Anticommutation bounds for the XYZ model on a 10-site fragment of the body-centred cubic lattice

With Pauli matrices X, Y, Z on 10 sites, H is the sum of
2XᵢXⱼ + 3YᵢYⱼ − 4ZᵢZⱼ on i–j = 1–3, 1–4, 1–5, 2–3, 2–5, 2–6, 3–7, 3–8, 4–7, 4–9, 5–7, 5–8, 6–8, 6–10
Bound its lowest eigenvalue E₀.

Bounds, including those on the stars' eigenvalues, are rounded outwards (lower ones down, upper ones up). Percentages come from the printed bounds.

The 42 terms alone give E₀ ≥ −14×2 − 14×3 − 14×4 = −126. If strings P anticommute in pairs, (Σ cP)² = Σ c². Split H into such groups, and add up their minima:
  2X₁X₃ + 3Y₃Y₇ − 4Z₃Z₈ ≥ −√29
  3Y₁Y₃ − 4Z₂Z₃ + 2X₃X₈ ≥ −√29
  −4Z₁Z₃ + 3Y₂Y₃ + 2X₃X₇ ≥ −√29
  2X₁X₄ − 4Z₄Z₇ + 3Y₄Y₉ ≥ −√29
  3Y₁Y₄ + 2X₄X₇ − 4Z₄Z₉ ≥ −√29
  −4Z₁Z₄ + 3Y₄Y₇ + 2X₄X₉ ≥ −√29
  2X₁X₅ − 4Z₂Z₅ + 3Y₅Y₈ ≥ −√29
  3Y₁Y₅ + 2X₅X₇ − 4Z₅Z₈ ≥ −√29
  −4Z₁Z₅ + 2X₂X₅ + 3Y₅Y₇ ≥ −√29
  2X₂X₃ − 4Z₃Z₇ + 3Y₃Y₈ ≥ −√29
  3Y₂Y₅ − 4Z₅Z₇ + 2X₅X₈ ≥ −√29
  2X₂X₆ + 3Y₆Y₈ − 4Z₆Z₁₀ ≥ −√29
  3Y₂Y₆ − 4Z₆Z₈ + 2X₆X₁₀ ≥ −√29
  −4Z₂Z₆ + 2X₆X₈ + 3Y₆Y₁₀ ≥ −√29
So E₀ ≥ −14×√29 ≥ −75.393.

Or split H into stars, each with half of each of one site's bonds. Their lowest eigenvalues are at least −6.233 for {1,2,4,6,7,8}, −8.14 for {3,5} and −2.501 for {9,10}, so E₀ ≥ −58.68.

From above, take a stabilizer state with Z₁Z₃ = Z₁Z₄ = Z₁Z₅ = Z₂Z₃ = Z₂Z₆ = Z₃Z₇ = Z₃Z₈ = Z₄Z₉ = Z₆Z₁₀ = +1. Then Z₂Z₅ = Z₁Z₃·Z₁Z₅·Z₂Z₃ = +1, Z₄Z₇ = Z₁Z₃·Z₁Z₄·Z₃Z₇ = +1, Z₅Z₇ = Z₁Z₃·Z₁Z₅·Z₃Z₇ = +1, Z₅Z₈ = Z₁Z₃·Z₁Z₅·Z₃Z₈ = +1 and Z₆Z₈ = Z₂Z₃·Z₂Z₆·Z₃Z₈ = +1. The other 28 terms average 0, as each anticommutes with one of these (X₁X₃ with Z₁Z₄, Y₁Y₃ with Z₁Z₄, X₁X₄ with Z₁Z₃, Y₁Y₄ with Z₁Z₃, X₁X₅ with Z₁Z₃, Y₁Y₅ with Z₁Z₃, X₂X₃ with Z₁Z₃, Y₂Y₃ with Z₁Z₃, …). So E₀ ≤ −14×4 = −56.

Diagonalization certifies −56.63704 ≤ E₀ ≤ −56.63703. Relative to that upper bound, the groups are 33% off, the stars 3.6% and the stabilizer state 1.1%. A moment bound minimizes ⟨H⟩ requiring only ⟨O†O⟩ ≥ 0, for O in the span of 1 and:
  the 30 single Paulis (42 moments after symmetry): no gain over −126
  the 42 terms, knowing only which anticommute (Lovász): E₀ ≥ −75.393, 33% off
  the terms, with their true products (93 moments): E₀ ≥ −57.626, 1.7% off
  + all strings on a site or bond (195 moments, 0.2 s): E₀ ≥ −56.817, 0.32% off
  + products of touching terms (774 moments, 6 s): E₀ ≥ −56.6435, 0.011% off
  + products of any two terms (2307 moments, 350 s): E₀ ≥ −56.6371, <0.001% off

Uncertified means of each type of term:
term | Lovász | last relaxation | a ground state
XX | −0.371 | 0.085 | 0.085
YY | −0.557 | −0.102 | −0.102
ZZ | 0.743 | 0.977 | 0.977